Heat-bath dynamics of sequences of 3 letters with forbidden neighbours

Each site of an infinite chain holds one of a, b, c. There may be no string ac, bb, ca or cc. All allowed configurations have equal weight. At rate 1 each site is redrawn given all the others. Bound the generator's gap Δ in equilibrium.

All bounds are rounded outwards (lower ones down, upper ones up). The percentage width comes from the printed bounds, as does the percentage after “at least”, which is rounded down.

Minus the generator is H = Σhᵢ, with projectors hᵢ = 1 − (conditional average over site i). In each context, with a dot for that site, the odds of a:b:c are
1:1:0 in a·a
1:0:1 in b·b
Elsewhere its value is forced.
The moves connect all fillings of 4 or more sites, so only constants are invariant.

H² is H plus anticommutators, and only nearby ones can be negative. They obey {hᵢ,hⱼ} ≥ −c(hᵢ + hⱼ), with c the largest canonical correlation below 1 between the two sites, given the rest. The leading cases, one for each nonzero value:
context | joint weights | c²
a··a | [[1,1,0], [1,0,0], [0,0,0]] | 1²/(2·1·2·1) = 1/4
So c ≤ 1/2: H² ≥ (1 − 2c)H just fails.

The transfer matrix on a, b, c is [[1,1,0], [1,0,1], [0,1,0]]. From x³ − x² − 2x + 1 = 0 its top eigenvalue is 1.802, with eigenvector (1, 0.8019, 0.4450). Unrounded, these give P(aa) = 0.3014, P(ab) = 0.2417, P(ba) = 0.2417, P(bc) = 0.1076, P(cb) = 0.1076.

Upper bounds. A test function Σₓe^(ikx)uₓ gives Δ ≤ f/S, its Dirichlet form over its variance, per site. Below, [w] is 1 where the string w occurs and 0 elsewhere. For u = [b] − [c] at k = π, f sums probability × rate × |change|² over one direction of each move that contributes: (c→a) 0.10757 × 1/2 × 1; a(b→a)a 0.16727 × 1/2 × 1. S is the Fourier sum of the covariances at all distances, and both come from unrounded values. The best few distinct bounds from each length of string, with k the best multiple of π/2 or π/3 for each u:
u | mean | covariance at distance 0, 1, … | k | S | f | Δ ≤
[b] | 0.349 | 0.227, −0.122, 0.0931 | π | 1.065 | 0.08364 | 0.0786
[c] | 0.108 | 0.0960, −0.0116, 0.0216 | π | 0.242 | 0.0538 | 0.223
[a] − [b] | 0.194 | 0.855, −0.220, 0.244 | π | 2.76 | 0.388 | 0.141
[b] − [c] | 0.242 | 0.398, −0.274, 0.190 | π | 2.1778 | 0.13742 | 0.0632
[ab] | 0.242 | 0.183, −0.0584, 0.0160 | π | 0.4356 | 0.1374 | 0.316
[bc] | 0.108 | 0.0960, −0.0116, 0.0216 | π | 0.242 | 0.0538 | 0.223
[abc] | 0.0744 | 0.0689, −0.00554, −0.00554 | π | 0.0928 | 0.0309 | 0.333
[bcb] | 0.108 | 0.0960, −0.0116, 0.0216 | π | 0.242 | 0.0538 | 0.223
Optimizing u on 2, 3, 4, 5, 6 sites (2, 4, 7, 13, 23 parameters, 0.06 s) gives Δ ≤ 0.0614, 0.0594, 0.0588, 0.0586, 0.0585 at k = π.

Lower bounds. Let εₘ be the least nonzero level of m consecutive terms with the worst fixed boundary. Terms more than 1 apart commute, so their products are ≥ 0, and ‖h‖ ≤ 1. Squaring the block and adding its translates, as Knabe did, then gives Δ ≥ (mεₘ − 1)/(m − 1), which no length below makes positive. Gosset and Mozgunov's weights j(m + 1 − j) on the terms give (275/288)(ε₉ − 3/55) at m = 9. A semidefinite program also finds a γ for which H² − γH splits into positive m-term pieces and positive distant products, so Δ ≥ γ.
m | largest matrix | εₘ ≥ | that boundary | Gosset–Mozgunov | unknowns in the program | γ | seconds
2 | 3 | 1/2 | a…a | none | 2 | none | 0.01
3 | 6 | 0.2928 | a…a | none | 11 | none | 0.03
4 | 10 | 0.1909 | a…a | none | 44 | none | 0.03
5 | 19 | 0.1559 | a…a | 0.0142 | 159 | 0.0402 | 0.1
6 | 33 | 0.1254 | a…a | 0.0189 | 546 | 0.0515 | 0.2
7 | 61 | 0.1119 | a…a | 0.0285 | 1829 | 0.0555 | 2
8 | 108 | 0.0995 | a…a | 0.0319 | 6042 | 0.0572 | 48
9 | 197 | 0.0927 | a…a | 0.0364 | – | not run | 0.1

So 0.0572 ≤ Δ ≤ 0.0585, a width of 2.2% of the upper bound. The level ε₉ exceeds Δ by at least 58%.